Casimir bounds for spins 1 on a square prism

All 8 sites have spin s = 1. H = Σ J Sᵢ·Sⱼ over 12 bonds:
J = 4 on 1–2, 1–4, 2–3, 3–4
J = 2 on 5–6, 5–8, 6–7, 7–8
J = 1 on 1–5, 2–6, 3–7, 4–8
Bound E₀, the lowest of its 6561 energies, by splitting H into solvable pieces.

Bounds are rounded outwards (lower ones down, upper ones up). Gaps, the slack and its shares come from the printed numbers.

If H is a sum of pieces, E₀ is at least the sum of their lowest eigenvalues. S(A) sums the spins on the sites A, so S(A)² = Σ s(s+1) + 2Σ Sᵢ·Sⱼ. Two such spins of sizes a and b, coupled to c (written a ⊗ b → c), have S(A)·S(B) = [c(c+1) − a(a+1) − b(b+1)]/2. Images are under the 8 symmetries generated by (2 4)(6 8) and (1 2)(3 4)(5 6)(7 8).

Minimizing each bond, E₀ ≥ −4×4×1×(1 + 1) − 4×1×(1 + 1) − 4×2×1×(1 + 1) = −56. That would need S₁·S(2,4,5) = −3×2 = −6, below its minimum −4.

A star is a site with some of its neighbours. A linear program shares the couplings among stars:
  S₅·S(1,6,8) ≥ −1×(3 + 1) = −4; likewise S₆·S(2,5,7), S₇·S(3,6,8) and S₈·S(4,5,7)
  2 S₁·S(2,4) ≥ −2×1×(2 + 1) = −6; likewise S₂·S(1,3), S₃·S(2,4) and S₄·S(1,3)
Pairs in several pieces get their full J: 2×2 = 4 on 1–2; 2×1 = 2 on 5–6 (and pairs equivalent by symmetry). So E₀ ≥ −4×4 − 4×6 = −40. Bicliques such as S(1,3)·S(2,4) gain nothing.

Any state's mean energy bounds E₀ from above. A collinear state with 2, 4, 5, 7 down satisfies every bond and gives −4×4 − 4×2 − 4×1 = −28. In a coupled state Sᵢ acts as gᵢS(A) (projection theorem), with g = 1 at first. Joining A to B adds the energy K times the product S(A)·S(B), where K = Σ J gᵢgⱼ over the bonds between them:
  Align S(1,3) to 2: g = 1/2.
  Align S(2,4) to 2: g = 1/2.
  Align S(5,7) to 2: g = 1/2.
  Align S(6,8) to 2: g = 1/2.
  S(5,7) with S(6,8), 2 ⊗ 2 → 0: product (0 − 6 − 6)/2 = −6, K = 4×2×(1/2)×(1/2) = 2, energy −12.
  S(1,3) with S(2,4), 2 ⊗ 2 → 0: product (0 − 6 − 6)/2 = −6, K = 4×4×(1/2)×(1/2) = 4, energy −24.
So E₀ ≤ −12 − 24 = −36, with S = 0.

method | certified E₀ | relative gap to −37.845
12 bonds | ≥ −56.000 | 48%
+ 32 stars | ≥ −40.000 | 5.7%
+ 6 bicliques | ≥ −40.000 | 5.7%
+ mixtures of S(A)², S(B)², S(A)·S(B) (<0.1 s) | ≥ −40.000 | 5.7%
SDP, ⟨O†O⟩ ≥ 0 for O linear in the spins (7 moments, <0.1 s) | ≥ −56.001 | 48%
SDP, O quadratic (78 moments, 0.1 s) | ≥ −38.009 | 0.43%
collinear | ≤ −28.000 | 26%
coupled | ≤ −36.000 | 4.9%
diagonalization (blocks ≤ 280, <0.1 s) | −37.846 to −37.845 | 0

Uncertified ⟨Sᵢ·Sⱼ⟩, averaged over images, in the ground state (coupled state in brackets): −1.440 (−1.500) on 1–2, −0.819 (0.000) on 1–5, −1.440 (−1.500) on 5–6. The last split's slack, −37.845 + 40 = 2.155, divides among its pieces by how far their means in that state (from unrounded correlations) exceed their minima:
piece | mean | minimum | share with images
S₅·S(1,6,8) | −3.70 | −4 | 56%
2 S₁·S(2,4) | −5.762 | −6 | 44%

Diagonalization finds S = 0 for the ground state. It puts other total spins, led by 1, above −36.067, so at least 1.778 higher.